Conditions for an energy difference from 2-RDM bounds: the π electrons of thymine with its H10–C1–C2–C3 dihedral at 120°

Thymine (C₅H₆N₂O₂, SMILES Cc1c[nH]c(=O)[nH]c1=O, with its heavy atoms numbered from the left), turned about its C1–C2 bond so that the dihedral H10–C1–C2–C3 is 120° (from 121°). Bond lengths in Å: C2–C3 1.34; C5–O6, C8–O9 1.21. We keep 10 electrons in 8 localized RHF/6-31G orbitals, and freeze the other 56. Filled in the mean field: 1 = p(N4), 2 = p(N7), 3 = π(C5–O6), 4 = π(C8–O9), 5 = π(C2–C3). Empty: 6 = π*(C2–C3), 7 = π*(C5–O6), 8 = π*(C8–O9).

H = Σ h_pq E_pq + ½ Σ (pq|rs)(E_pq E_rs − δ_qr E_ps), where E_pq = a_p†a_q + b_p†b_q, and a and b annihilate up and down electrons. Our bounds are for this finite model, defined by these rounded integrals, with h_pq = h_qp, (pq|rs) = (qp|rs) = (rs|pq) and all others zero. Repulsion integrals under 15 were replaced by their mean field. All energies are in millihartree.
h11 = −2898, h22 = −3004, h33 = −2724, h44 = −2611, h55 = −2561, h66 = −2230, h77 = −2544, h88 = −2398, h12 = −70, h13 = −72, h14 = 23, h15 = −81, h16 = −78, h17 = −21, h18 = 20, h23 = −100, h24 = −66, h25 = −64, h26 = 23, h27 = −5, h28 = 20, h34 = 6, h35 = 17, h36 = 17, h37 = −164, h38 = −15, h45 = −108, h46 = 3, h47 = −15, h48 = −148, h56 = 12, h57 = 25, h58 = −90, h67 = 5, h68 = −45, h78 = −8
(11|11) = 586, (11|22) = 228, (11|33) = 253, (11|44) = 149, (11|55) = 257, (11|66) = 313, (11|77) = 340, (11|88) = 183, (22|22) = 583, (22|33) = 253, (22|44) = 251, (22|55) = 211, (22|66) = 203, (22|77) = 342, (22|88) = 331, (33|33) = 618, (33|44) = 131, (33|55) = 150, (33|66) = 159, (33|77) = 475, (33|88) = 156, (44|44) = 597, (44|55) = 216, (44|66) = 197, (44|77) = 160, (44|88) = 485, (55|55) = 440, (55|66) = 443, (55|77) = 190, (55|88) = 272, (66|66) = 484, (66|77) = 204, (66|88) = 245, (77|77) = 516, (77|88) = 201, (88|88) = 523
(16|16) = 39, (17|17) = 47, (27|27) = 48, (28|28) = 42, (37|37) = 127, (48|48) = 136, (56|56) = 125, (58|58) = 26
(11|16) = 86, (11|17) = −84, (11|18) = 29, (11|23) = 15, (11|27) = 28, (11|37) = 49, (11|46) = 17, (11|48) = 25, (11|56) = −52, (11|67) = −35, (22|17) = 28, (22|26) = −23, (22|27) = −85, (22|28) = −82, (22|37) = 49, (22|45) = 16, (22|48) = 47, (22|58) = 26, (22|78) = 35, (33|12) = 17, (33|16) = 25, (33|17) = 55, (33|27) = 56, (33|28) = −25, (33|36) = −17, (33|37) = −114, (33|38) = 15, (33|48) = 16, (33|57) = −22, (44|18) = −24, (44|25) = 16, (44|27) = −27, (44|28) = 53, (44|37) = 17, (44|45) = 18, (44|46) = −36, (44|47) = 15, (44|48) = −111, (44|56) = 34, (44|58) = 46, (55|16) = −43, (55|17) = −18, (55|28) = 16, (55|37) = 24, (55|48) = 42, (55|56) = 22, (55|57) = 20, (55|58) = −40, (55|68) = −24, (66|15) = 16, (66|16) = −38, (66|17) = −33, (66|37) = 26, (66|45) = −19, (66|46) = 20, (66|48) = 35, (66|56) = −19, (66|57) = 18, (66|58) = −46, (66|68) = −18, (77|12) = 19, (77|13) = 17, (77|16) = 37, (77|17) = 48, (77|23) = 17, (77|27) = 48, (77|28) = −39, (77|37) = 26, (77|48) = 25, (77|57) = −26, (88|18) = −23, (88|25) = 20, (88|27) = −39, (88|28) = 46, (88|37) = 25, (88|45) = 31, (88|46) = −22, (88|48) = 19, (88|56) = 47, (88|58) = 55
(13|37) = 25, (15|56) = −29, (16|17) = −19, (23|37) = 25, (24|48) = 26, (27|28) = 19, (45|48) = 15, (46|56) = −15, (56|68) = −29

Let Δ be the energy of the lowest doublet with 11 electrons less that of the lowest singlet with 10, which is the energy of attaching an electron within these orbitals. The difference of two lower bounds only estimates Δ. A rigorous window takes each lower bound against the other state's upper bound, so its width is the sum of the two gaps. Which conditions narrow it? The variational 2-RDM (two-electron reduced density matrix) lower bound, or bootstrap, is a semidefinite program. Its unknowns are the one- and two-body moments (expectation values), and it minimizes ⟨H⟩ under conditions that the true state meets. The moments that it finds, the minimizer, need not be those of any state. They can be taken real, and averaged over spin rotations. For an open shell, averaging over rotations makes the program smaller but the bound weaker. We start with the sum rules ⟨N⟩ = 10, ⟨E_pq N⟩ = 10⟨E_pq⟩ and ⟨S²⟩ = 0 for the singlet, or ⟨N⟩ = 11, ⟨E_pq N⟩ = 11⟨E_pq⟩ and ⟨S²⟩ = ¾ for the doublet, and with ⟨O†O⟩ ≥ 0 for every O that removes two electrons (the P condition), adds two (Q) or moves one (G). At each step we try further conditions, going on to larger ones, up to a limit, if none gains much. We shortlist them by their results, and from that list keep for both states the cheapest that narrows the window at least half as much as the best. Where a cost differs between the states we give the larger.

For orbital 1, say, α1 = a1†a1, β1 = b1†b1, α1′ = 1 − α1, n1 = E11, m1 = 2 − n1, S1 is its spin, and z1, s1 and d1 project on zero, single and double occupation. Numbers are computed in floating point unless they are called proved. Proved bounds are rounded outwards. Unproved energies and gains can be off by 1 in their last digit, as we round them so that they add up. Working uses the printed numbers, an expectation value given without working uses the unrounded moments, and a 0 may be a small number rounded.

The upper bounds come from trial states. Their main configurations are given as the number of electrons in each orbital, with their weights rounded down.
With 10 electrons, the lowest singlet eigenvector is at −16442.691, with 22222000 91.8%, 22220200 2.6%, 22202002 2.0%, 22022020 1.5%, 22212001 0.26%, 22211200 0.21%.
With 11 electrons, the lowest doublet eigenvector is at −16288.451, with 22222100 49.7%, 22222001 41.2%, 22221101 2.0%, 22220201 0.93%, 22221200 0.73%, 12222110 0.67%.
They put Δ at 154.240.

Step 1. P, Q and G leave gaps of 6.671 and 14.951. So the difference of the two lower bounds has an error of −8.280, and the window on Δ has width 21.622.

We look at the singlet. We show a few of the moments, rounded, in units of 10⁻⁴. We mostly pick ones that differ a lot from the trial state's, or that a test below depends on.
moment | meaning | trial state | minimizer
d6 | π*(C2–C3) doubly occupied | 320 | 369
m5n7 | holes in π(C2–C3) times electrons in π*(C5–O6) | 30 | 339
n6n7 | electrons in π*(C2–C3) times electrons in π*(C5–O6) | 37 | 398
n7n8 | electrons in π*(C5–O6) times electrons in π*(C8–O9) | 28 | 289
E86 | an electron from π*(C2–C3) to π*(C8–O9) | 137 | 203
E71² | a pair from p(N4) to π*(C5–O6) | −692 | −1068
E72² | a pair from p(N7) to π*(C5–O6) | −709 | −1121
Against the trial state, the minimizer changes the terms of H that move no electrons by +17.09. Among the others, it saves most on moving a pair from p(N7) to π*(C5–O6) (−1.98), then a pair from p(N4) to π*(C5–O6) (−1.77), then an electron from p(N7) to π*(C8–O9) (−1.57).
With K = n6 + n7 + n8 electrons excited, ⟨K(K − 1)⟩/⟨K⟩ would be 1 for double excitations alone. It is 1.06 in the trial state and 1.90 in the minimizer, whose excitations come in larger bunches.

To find the numbered tests, we scan thousands of simple inequalities at the minimizer, and pick a few that it breaks, favouring short ones with a large estimated gain.

Erdahl's T2 condition is ⟨O†O + OO†⟩ ≥ 0 for any sum O of products of a creator followed by two annihilators. The three-body terms cancel.
(1) This tests the amplitude for moving an electron from π*(C2–C3) to π*(C8–O9) with the T2 operators u = b6†a6a8, v = b8†a6a8 and w = b8†a5a6, writing (u,v) for ⟨u†v + vu†⟩.
(u,u) = ⟨α6β6′α8 + α6′β6α8′⟩ = ⟨½ n6 − d6 + ⅔ S6·S8⟩ = ½(797) − 369 + ⅔(−17) ≈ 18.2
(v,v) = ⟨α6α8β8′ + α6′α8′β8⟩ = ⟨½ n8 − d8 + ⅔ S6·S8⟩ = ½(642) − 281 + ⅔(−17) ≈ 28.7
(w,w) = ⟨α5α6β8′ + α5′α6′β8⟩ = ⟨½ n6 − ¼ m5n6 + ¼ m5n8 − ¼ n6n8 + ⅓ S5·S6 + ⅓ S5·S8 + ⅓ S6·S8⟩ = ½(797) − ¼(1357) + ¼(276) − ¼(287) + ⅓(−2) + ⅓(−9) + ⅓(−17) ≈ 47
(u,v) = ⟨b8†b6 − b8†b6α6 − b8†b6α8⟩ = ⟨½ E86 − ½ E86n8 − ½ n6E86⟩ = ½(203) − ½(51) − ½(68) = 42
(u,w) = ⟨a8†b8†b6a5⟩ = ⟨½ E85E86⟩ = ½(5) = 2.5
(v,w) = ⟨−a8†a5α6 + a8†a5β8⟩ = ⟨½ E85n8 − ⅙ E85n6 + ⅙ E65E86⟩ = ½(−10) − ⅙(91) + ⅙(−24) ≈ −24.2
For O = 2u − 2v − w, (O,O) = 4(18.2) + 4(28.7) + 47 − 8(42) − 4(2.5) + 4(−24.2) ≈ −208, which is impossible. The trial state gives 71.

We look at the doublet. The unit is now 10⁻³.
moment | meaning | trial state | minimizer
n7 | electrons in π*(C5–O6) | 51 | 109
m2n7 | holes in p(N7) times electrons in π*(C5–O6) | 17 | 43
m5n7 | holes in π(C2–C3) times electrons in π*(C5–O6) | 9 | 49
S3·S6 | spin correlation of π(C5–O6) and π*(C2–C3) | 0 | 3
E65² | a pair from π(C2–C3) to π*(C2–C3) | −128 | −180
Against the trial state, the minimizer changes the terms of H that move no electrons by +20.89. Among the others, it saves most on moving a pair from π(C2–C3) to π*(C2–C3) (−6.52), then a pair from π(C8–O9) to π*(C8–O9) (−4.76), then an electron from π*(C2–C3) to π*(C5–O6) (−3.50).

(2) The spin of π*(C2–C3) can couple to π(C5–O6) only while that holds one electron, and S3·S6 is −¾ in a singlet and ¼ in a triplet. So S3·S6 ≤ ¼ s3.
⟨¼ s3 − S3·S6⟩ = ¼(2) − 3 = −2.5, which is impossible. The trial state gives 0.3.

(3) An odd number of electrons in p(N4), p(N7) and π(C5–O6) leaves a net spin. With Y = m1 + m2 + m3 − 2 n7 + 1 and T = S1 − S2 + S3, Y + 2Tz is odd, so its square is at least 1, and averaging over rotations gives 3Y² + 4T² ≥ 3.
⟨Y²⟩ = ⟨1 + 3 m1 + 3 m2 + 3 m3 + 2 z1 + 2 z2 + 2 z3 + 8 d7 + 2 m1m2 + 2 m1m3 − 4 m1n7 + 2 m2m3 − 4 m2n7 − 4 m3n7⟩ = 1000 + 3(25) + 3(27) + 3(22) + 2(7) + 2(9) + 2(10) + 8(19) + 2(8) + 2(0) − 4(37) + 2(1) − 4(43) − 4(43) = 952
⟨T²⟩ = ⟨¾ s1 + ¾ s2 + ¾ s3 − 2 S1·S2 + 2 S1·S3 − 2 S2·S3⟩ = ¾(11) + ¾(8) + ¾(2) − 2(1) + 2(0) − 2(0) = 13.75
⟨3Y² + 4T² − 3⟩ = 3(952) + 4(13.75) − 3000 = −89, which is impossible. The trial state gives 60. Mixing in 89/149 ≈ 60% of the trial state would repair it, so alone it can close at most that much of the gap.

T1 is like T2, but for products of three annihilators. Braces limit O to some orbitals. Three sets in braces give the orbitals for each of O's three factors. Doublet or quartet limits O to that spin. We can ask that a few orbitals have a positive reduced density matrix, with only the electron numbers and spins that the other orbitals can complete. Its higher moments are new unknowns, shared with any other condition on those orbitals.
A condition's cost is its number of Lagrange multipliers: one for an equation or inequality, and r(r + 1)/2 for each spin block with r rows, which makes 6304 for P, Q and G. Its gain is the rise in the bound when we add it and solve again.
To search for good orbitals for a type of condition, we estimate the gains of many choices for one state, solve with up to three of the most promising, and list the best for that state. Other candidates may just take the orbitals of a numbered test. In all we solve with 19 conditions, and list 12. From a long list like this one we also drop some at random, but never the best of all for that state.
condition | cost | singlet's gain | doublet's gain | error | width
(3) alone | 1 | 0.000 | 0.271 | −8.009 | 21.351
density matrix of {3,6} | 15 | 0.000 | 0.064 | −8.216 | 21.558
(2) for every choice of orbitals | 56 | 0.000 | 0.066 | −8.214 | 21.556
T1 on {2,4,5,8} | 220 | 0.492 | 0.592 | −8.180 | 20.538
density matrices of {3,6,8}, {4,6,8} and {5,6,8} | 315 | 0.731 | 1.144 | −7.867 | 19.747
(1) for every choice of orbitals | 336 | 0.169 | 0.000 | −8.449 | 21.453
T2 on {4,5,8}†{5,7}{6,8} | 378 | 0.053 | 0.608 | −7.725 | 20.961
density matrix of {1,2,3,7} | 902 | 0.964 | 0.908 | −8.336 | 19.750
quartet T2 on {1,2,4,5,6,7,8}†{2,6,7,8}{5,6,7,8} | 2485 | 1.306 | 3.018 | −6.568 | 17.298
T1 on {1,2,4,5,6,8} | 2695 | 1.913 | 2.906 | −7.287 | 16.803
T1 on {4,6,7}{5,6,8}{1,2,4,5,7,8} | 2836 | 1.197 | 2.522 | −6.955 | 17.903
doublet T2 on {2,5,6,7,8}†{5,6,8}{2,5,6,8} | 2850 | 0.474 | 2.259 | −6.495 | 18.889
We keep quartet T2 on {1,2,4,5,6,7,8}†{2,6,7,8}{5,6,7,8}, and the gaps become 5.365 and 11.933.

Step 2. The doublet has the larger gap. The unit is now 10⁻⁴.
moment | meaning | trial state | minimizer
n7 | electrons in π*(C5–O6) | 512 | 1021
m1n7 | holes in p(N4) times electrons in π*(C5–O6) | 166 | 359
m2n7 | holes in p(N7) times electrons in π*(C5–O6) | 165 | 385
m5n7 | holes in π(C2–C3) times electrons in π*(C5–O6) | 89 | 442
E84² | a pair from π(C8–O9) to π*(C8–O9) | −996 | −1348

The negative eigenvalues of the whole T1 matrix, over spin orbitals, add up to −1458 in those units, with most weight on products of the orbitals 566 (10%), 588 (9%), 488 (7%) and 288 (6%). Those of T2 add up to −7982, led by 5†46 (3%), 4†58 (2%), 5†58 (2%) and 5†48 (2%).

(4) An odd number of electrons in p(N4), p(N7) and π(C5–O6) leaves a net spin. With Y = m1 + m2 + m3 − 2 n7 + 1 and T = S1 + S2 + S3, Y + 2Tz is odd, so 3Y² + 4T² ≥ 3.
⟨Y²⟩ = ⟨1 + 3 m1 + 3 m2 + 3 m3 + 2 z1 + 2 z2 + 2 z3 + 8 d7 + 2 m1m2 + 2 m1m3 − 4 m1n7 + 2 m2m3 − 4 m2n7 − 4 m3n7⟩ = 10000 + 3(243) + 3(244) + 3(216) + 2(68) + 2(66) + 2(100) + 8(173) + 2(74) + 2(9) − 4(359) + 2(9) − 4(385) − 4(418) = 9497
⟨T²⟩ = ⟨¾ s1 + ¾ s2 + ¾ s3 + 2 S1·S2 + 2 S1·S3 + 2 S2·S3⟩ = ¾(106) + ¾(111) + ¾(16) + 2(3) + 2(−1) + 2(0) ≈ 179
⟨3Y² + 4T² − 3⟩ = 3(9497) + 4(179) − 30000 = −793, which is impossible. The trial state gives 589. So alone it can close at most 793/1382 ≈ 57% of the gap.

We solve with 10 conditions, and list 6.
condition | cost | singlet's gain | doublet's gain | error | width
(4) alone | 1 | 0.000 | 0.255 | −6.313 | 17.043
density matrix of {1,2,3,7} | 902 | 0.823 | 0.786 | −6.605 | 15.689
doublet T2 on {4,5,6}†{4,5,8}{5,7,8} | 903 | 0.001 | 0.308 | −6.261 | 16.989
density matrices of {1,6,7,8} and {5,6,7,8} | 1804 | 1.075 | 4.527 | −3.116 | 11.696
T2 on {4,5,6,8} | 2380 | 0.242 | 0.720 | −6.090 | 16.336
T1 on {1,2,4,5,6,8} | 2695 | 1.126 | 2.331 | −5.363 | 13.841
We keep the density matrices of {1,6,7,8} and {5,6,7,8}, and the gaps become 4.290 and 7.406.

Step 3. The doublet has the larger gap.
moment | meaning | trial state | minimizer
n7 | electrons in π*(C5–O6) | 512 | 799
m2n7 | holes in p(N7) times electrons in π*(C5–O6) | 165 | 339
m4n7 | holes in π(C8–O9) times electrons in π*(C5–O6) | 10 | 148
E82 | an electron from p(N7) to π*(C8–O9) | −289 | −250
E84² | a pair from π(C8–O9) to π*(C8–O9) | −996 | −1199

T2′ extends T2 by letting each of its two squares add its own single annihilators, on any of the same orbitals, to O.
We solve with 15 conditions, and list 8.
condition | cost | singlet's gain | doublet's gain | error | width
density matrices of {1,4,6}, {2,7,8}, {4,5,6} and {4,6,8} | 420 | 0.483 | 1.405 | −2.194 | 9.808
T2′ on {2,7,8} | 606 | 0.103 | 0.346 | −2.873 | 11.247
doublet T2 on {4,5,6}†{4,8}{4,5,6,8} | 666 | 0.004 | 0.110 | −3.010 | 11.582
T2 on {4,5,6}†{4,6}{1,4,6,8} | 786 | 0.001 | 0.203 | −2.914 | 11.492
density matrix of {2,6,7,8} | 902 | 0.658 | 1.548 | −2.226 | 9.490
T2′ on {1,2,3,7} | 2928 | 0.533 | 0.002 | −3.647 | 11.161
T1 on {1,2,4,5,6,7,8} | 6958 | 1.179 | 1.469 | −2.826 | 9.048
T2′ on {2,4,5,6,8}†{4,6,8}{2,4,5,6,8} | 7705 | 0.624 | 1.057 | −2.683 | 10.015
We keep the density matrices of {1,4,6}, {2,7,8}, {4,5,6} and {4,6,8}, and the gaps become 3.807 and 6.001.

In one more step we find no promising test that differs much from the earlier ones. We solve with 9 conditions, but the one that we would keep narrows the window by only 12%. We stop without it.

For comparison, P, Q and G would leave 2.684 and 9.132 with all of T1 at a cost of 15792, or 0.190 and 0.898 with all of T2′ at a cost of 164856.

For the member of the multiplet with Sz = S, which S₊ annihilates, instead of the average over rotations, P, Q and G alone would cost 18200 and leave an energy gap of 6.927 for the doublet.

For the conditions that we kept, the Lagrange multipliers write H as a constant plus terms with nonnegative expectation values (a sum-of-squares certificate, too long to print). Rounding them and the trial states, checking in exact arithmetic and rounding the result outwards proves −16446.499 ≤ E(singlet) ≤ −16442.691 and −16294.452 ≤ E(doublet) ≤ −16288.450.
So 148.239 ≤ Δ ≤ 158.049.